The C8–C9 π bond order in 2H-isoindole from density matrices under an energy cap

2H-Isoindole, C₈H₇N, has the SMILES c1ccc2c[nH]cc2c1, whose order numbers its heavy atoms. It is held planar, with these (y, z) in Å and their images under y → −y: C1 (−0.72, −2.09), C3 (1.43, −0.92), C4 (0.73, 0.32), C5 (1.14, 1.65), N6 (0, 2.42). Hydrogens lie on the outer bisectors, with C–H = 1.09 Å and N–H = 1.01 Å. Ĥ is the Coulomb Hamiltonian of 8 of its 10 valence π electrons (54 electrons in all are frozen) in 8 orbitals: π₂² π₃² π₄² π₅² of Hartree–Fock (RHF) in 6-31G, and the 4 virtual π combinations closest to the STO-3G space. Its rounded integrals define a finite-basis problem, not the continuum one. Energies are in mEh, with totals counted from E(RHF) = −361.310 Eh. The Fock levels are π₂ −464 (19% each on C1 and C2), π₃ −367 (20% each on C3 and C9), π₄ −317 (22% each on C4 and C8), π₅ −248 (26% each on C5 and C7), π₆ 187 (19% each on C3 and C9), π₇ 286 (23% each on C1 and C2), π₈ 328 (17% each on C5 and C7) and π₉ 484 (19% each on C4 and C8). Percentages are uncertified weights of orbitals on atoms and, below, of vectors in excitations i → a of the RHF determinant (only the largest are listed).

ψ is the lowest of 900 ¹A₁ states (in C₂v), and A is the C8–C9 π bond order, ½(u†v + v†u) summed over spin, for their atomic p_x orbitals u and v, averaged over its C₂v images. Operators are projected on these states. Atomic orbitals are the valence STO-3G functions, projected on all valence π orbitals, inactive ones included, and Löwdin-orthogonalized. Enclose ⟨A⟩ in ψ by semidefinite programs over the 580 elements of the one- and two-electron density matrices, given the electron number N, the spin S and an upper bound U on the energy. Bounds are rounded outwards. Widths are taken from the printed bounds; other table entries, intermediate steps and diagnostics use unrounded values.

The one-electron matrix of A has the rounded eigenvalues −0.25, −0.241, 0 (×4), 0.199, 0.25, and the frozen electrons add 0.084. Filling the unrounded ones from either end with 4 pairs gives A₋ = −0.9 ≤ A ≤ A₊ = 0.99. Shell by shell, RHF gives 0.0843 (frozen electrons) + 2×0.1002 (π₂) + 2×0.1571 (π₃) − 2×0.0221 (π₄) − 2×0.0524 (π₅) ≈ 0.450. Every state has ⟨O†O⟩ ≥ 0 for O ~ aa (D), a†a† (Q) and a†a (G), and ⟨O†O + OO†⟩ ≥ 0 for aaa (T1) and a†aa (T2). For O ~ a†a that keep its spin and spatial symmetry, the eigenstate ψ also obeys 12 Brillouin equations ⟨[Ĥ, O]⟩ = 0 (B) and, being the lowest, stability, ⟨[O†, [Ĥ, O]]⟩ ≥ 0 (St). So ⟨A⟩ lies between the extremes of A over all density matrices that pass these tests and have ⟨Ĥ⟩ ≤ U; no gap is needed. With U = −85.60, from full CI, verified dual solutions give these intervals, whose widths are in units of 0.0216, the distance from RHF's 0.4497 to the uncertified true 0.4281:
conditions | largest block | seconds | energy ≥ | ⟨A⟩ | width
D and occupations ≤ 2 | 20 | 3.9 | −1950 | [−0.90, 0.99] | 87
DQ | 20 | 0.76 | −741 | [−0.34, 0.94] | 59
DQG | 32 | 1.9 | −104 | [0.29, 0.60] | 14
DQG + B | 32 | 1.3 | −104 | [0.36, 0.52] | 7.4
DQG + T1 + T2 | 256 | 53 | −86.32 | [0.398, 0.461] | 2.9
DQG + T1 + T2 + B | 256 | 59 | −86.32 | [0.414, 0.444] | 1.4

B removes 48% of the DQG width. It cannot raise the energy bound, since the relaxed set is closed under orbital rotations. T1 and T2 take the distance from that bound to U from 18.4 to 0.72, for which a square-root law predicts a width of 0.31×√(0.72/18.4) ≈ 0.061; it is 0.063. Keeping occupations between 0 and 2, DQG + B gives [0.34, 0.54] without D, [0.35, 0.53] without Q and [−0.34, 0.91] without G.

On states of this N and S, with the squares O†O sorted by O's spin, the DQG certificates read, with rounded multipliers, A − 0.29 ⪰ 0.00438(U − Ĥ) + squares, whose mean in ψ includes 42% from singlet G, 24% from triplet G and 14% from singlet D; and 0.60 − A ⪰ 0.00394(U − Ĥ) + squares, whose mean in ψ includes 27% from singlet G, 23% from triplet G and 14% from triplet Q. DQG's extreme one-electron density matrices (uncertified) differ most in:
element | of A | at the minimum | in ψ | at the maximum
π₄–π₆ | 0.102 | −0.173 | −0.029 | 0.181
π₃–π₇ | 0.118 | −0.134 | −0.013 | 0.163
π₅–π₇ | 0.063 | −0.105 | −0.005 | 0.148
π₄–π₈ | 0.095 | −0.104 | −0.004 | 0.138
The minimum has |⟨[Ĥ, O]⟩| = 110 for the rotation of π₃ into π₇, and a violated doublet T2 condition, led by a†(π₈) a(π₈) a(π₅). The maximum has |⟨[Ĥ, O]⟩| = 98 for the rotation of π₃ into π₇, and a violated doublet T2 condition, led by a†(π₂) a(π₂) a(π₆).

Looser caps give these intervals, beside the extremes over genuine states under the same cap:
cap U | all ¹A₁ states (uncertified) | DQG | DQG + B | DQG + B + St
none | – | [−0.90, 0.99] | [−0.86, 0.96] | [−0.14, 0.88]
0 (RHF) | [0.09, 0.75] | [0.07, 0.78] | [0.21, 0.63] | [0.22, 0.63]
−79.0 (CISD) | [0.33, 0.52] | [0.26, 0.62] | [0.34, 0.53] | [0.34, 0.53]
−85.60 (full CI) | [0.4252, 0.4309] | [0.29, 0.60] | [0.36, 0.52] | [0.36, 0.52]

Under the RHF cap, DQG + B gives a narrower interval than perfect knowledge of which density matrices belong to states would. With no cap, B and St leave 54% of DQG's interval, and B alone 96%. The RHF value, 0.4497, is first excluded by DQG + T1 + T2 + B, and that proves that correlation in this space lowers ⟨A⟩ by 0.005 to 0.036.